Two-sided bounds on the lowest ¹S level of the two-electron ion with Z = 0.95

Two electrons move in continuous space around a fixed nucleus of charge 0.95. In atomic units,
H = p₁²/2 + p₂²/2 − 0.95/r₁ − 0.95/r₂ + 1/r₁₂.
The ¹S sector has L = 0, even parity and symmetry in the positions of 1 and 2. Its continuum starts at E∞ = −0.45125, the 1s energy of the one-electron ion. Enclose its lowest level E₁, relative to the binding energy B₁ = E∞ − E₁.

Bounds and the final range are rounded outwards (lower ends down, upper ends up). Gaps, shortfalls and percentages in the text come from the printed numbers, unless stated otherwise.

Dropping the repulsion. Removing the positive term 1/r₁₂ lowers every level and leaves the hydrogenic energies −0.45125/n₁² − 0.45125/n₂², of which those with both particles above 1s lie in the continuum. So E₁ ≥ −0.90250 (1s²), E₂ ≥ −0.56407 (1s2s) and E₃ ≥ −0.50139 (1s3s). These products are symmetrized. The radial functions begin 1s ∝ exp(−0.95r), 2s ∝ (1 − 0.475r) exp(−0.475r) and 3s ∝ (1 − 0.633r + 0.0669r²) exp(−0.3167r).

Bazley's projection. Part of the repulsion can be put back: summed over the lowest j of these states, Cauchy–Schwarz gives 1/r₁₂ ≥ Σ |m⟩(D⁻¹)ₘₙ⟨n| with Dₘₙ = ⟨m|r₁₂|n⟩. For 1s², 1s2s and 1s3s,
D ≈ [2.30, −0.671, −0.282; −0.671, 6.50, −1.91; −0.282, −1.91, 14.3],
D⁻¹ ≈ [0.452, 0.0513, 0.0158; 0.0513, 0.166, 0.0232; 0.0158, 0.0232, 0.0733],
whose diagonal keeps 76%, 75% and 73% of their mean repulsions 0.594, 0.220 and 0.100. Adding such a matrix, unrounded, to the j energies and diagonalizing gives the bounds below, for some of the j tried. States left out keep their energies, and are named in brackets where they set a bound.
j | up to | E₁ ≥ | E₂ ≥
1 | 1s² | −0.56407 (1s2s) | −0.50139 (1s3s)
2 | 1s2s | −0.50139 (1s3s) | −0.48246
3 | 1s3s | −0.48248 | −0.47946 (1s4s)
5 | 1s5s | −0.48247 | −0.46379 (1s6s)
6 | 1s6s | −0.48247 | −0.46046 (1s7s)
8 | 1s8s | −0.48246 | −0.45683 (1s9s)
9 | 1s9s | −0.48246 | −0.45577 (1s10s)
10 | 1s10s | −0.48246 | −0.45498 (1s11s)

Temple and Lehmann. Take the bound on E₂ as ρ = −0.45498. No level lies between E₁ and ρ, so (H − E₁)(H + 0.45498) ≥ 0. Any ψ with ⟨H⟩ < −0.45498 and variance σ² then gives E₁ ≥ ⟨H⟩ − σ²/(−0.45498 − ⟨H⟩). Temple's bound uses the lowest Rayleigh–Ritz function, and Lehmann's the function that maximizes the right-hand side, among
ψ = P(Ω) exp(−0.95r₁ − 0.59r₂) + P(Ω − 2) exp(−2.1r₁ − 2.1r₂) + (1 ↔ 2),
where each P(n) is any polynomial of degree n in r₁, r₂, r₁₂ (absent for n < 0). For φ = exp(−0.95r₁ − 0.59r₂), with θᵢ the angle at particle i,
Hφ/φ ≈ −0.6253 − 0.36/r₂ + 1/r₁₂,
[H, r₁₂]φ/φ ≈ −2/r₁₂ + 0.95 cos θ₁ + 0.59 cos θ₂,
so a factor 1 + 0.5r₁₂ cancels φ's pole at r₁₂ = 0. The table gives the Ritz upper bound, that function's variance, the two lower bounds, and the gap from Lehmann to Ritz.
Ω | terms | Ritz | σ² | Temple | Lehmann | gap/B₁ | seconds
0 | 1 | −0.403 | 0.123 | – | – | – | 0.01
1 | 4 | −0.45853 | 0.00301 | −1.31 | −1.18 | 66 | 0.01
2 | 11 | −0.46124 | 0.00170 | −0.74 | −0.526 | 6.0 | 0.01
3 | 23 | −0.46195 | 2.58e-4 | −0.499 | −0.4710 | 0.83 | 0.03
5 | 69 | −0.46211 | 2.42e-5 | −0.4656 | −0.46235 | 0.022 | 0.2
7 | 154 | −0.462123 | 2.01e-6 | −0.46241 | −0.462135 | 0.0011 | 1
9 | 290 | −0.4621246 | 1.77e-7 | −0.462150 | −0.4621258 | 1.1e-4 | 5
Up to Ω = 0 the Ritz value exceeds −0.45498, so no lower bound is given. At Ω = 2, by the unrounded values, Lehmann gives up about 5.4e-4 in ⟨H⟩ to cut σ² from 0.00170 to 3.70e-4. Interval arithmetic certifies −0.4621258 ≤ E₁ ≤ −0.4621246, and the upper bound gives the scale B₁ ≈ 0.01087.

Uncertified moments of three trial functions for E₁, where a cusp is the mean logarithmic slope of ψ at contact:
function | Ritz, Ω = 2 | Lehmann, Ω = 2 | Ritz, Ω = 9
⟨r₁⟩ = ⟨r₂⟩ | 2.887 | 2.762 | 3.166
⟨r₁₂⟩ | 4.699 | 4.456 | 5.234
⟨1/r₁₂⟩ | 0.2841 | 0.2942 | 0.2701
cusp in r₁ (Kato's value: −0.95) | −0.9314 | −0.9482 | −0.9500
cusp in r₁₂ (Kato's value: 0.5) | 0.388 | 0.447 | 0.500

Where the slack in E₁ is. By quadrature, each range of the larger distance holds these shares of the Ritz function's probability and variance:
max(r₁, r₂) | probability at Ω = 5 | σ² at Ω = 2 | σ² at Ω = 5
below 0.5 | < 0.1% | 17.0% | 37.2%
0.5 to 2 | 11.1% | 64.2% | 22.6%
2 to 5 | 53.5% | 10.7% | 14.7%
5 to 10 | 29.2% | 6.4% | 14.1%
above 10 | 6.2% | 1.7% | 11.4%

What mattered for E₁. With the space at Ω = 5 restricted in one way at a time, the unrounded bounds lie this far from the unrounded Ritz value at Ω = 9, in units of B₁:
restriction | terms | Ritz above | Lehmann below
full space | 69 | 0.0010 | 0.020
without exp(−2.1r₁ − 2.1r₂) | 56 | 0.0013 | 0.18
no r₁₂ in P | 27 | 1.0 | – (Ritz above ρ)
even powers of r₁₂ in P | 42 | 0.072 | 110
P linear in r₁₂ | 46 | 0.0019 | 1.1
P quadratic in r₁₂ | 58 | 0.0010 | 0.063
exact cusps for each exponential | 44 | 0.0018 | 0.10

Bazley's slack. At j = 10, with an eigenvector of about 0.858 1s² − 0.512 1s2s − 0.031 1s3s − 0.025 1s4s + …, the bound E₁ ≥ −0.48246 falls short of the best upper bound by 1.9 B₁. By the unrounded bounds, adding the single state 2s² recovers 0.011% of the shortfall, 2p² 7.1%, 2s3s 0.011%, 2p3p 1.1%, 3s² 0.0017% and 3p² 0.049%. These gains needn't add, and these states together recover 9.7%.

What follows. Far out, the outer electron feels a net Coulomb repulsion, yet Ω = 1 already proves binding, and B₁ is 2.41% of |E∞|. These bounds don't exclude a second ¹S level, which would be bound by at most 0.00373. One unit of energy is about 27.211 eV, and the approximate values come from the lower ends. The last 3 columns show how far each lower bound falls short of the best upper one, divided by that level's scale.
k | Bₖ | ≈ Bₖ in eV | no repulsion | Bazley | Lehmann
1 | 0.0108746 to 0.0108758 | 0.296 | 41 | 1.9 | 1.1e-4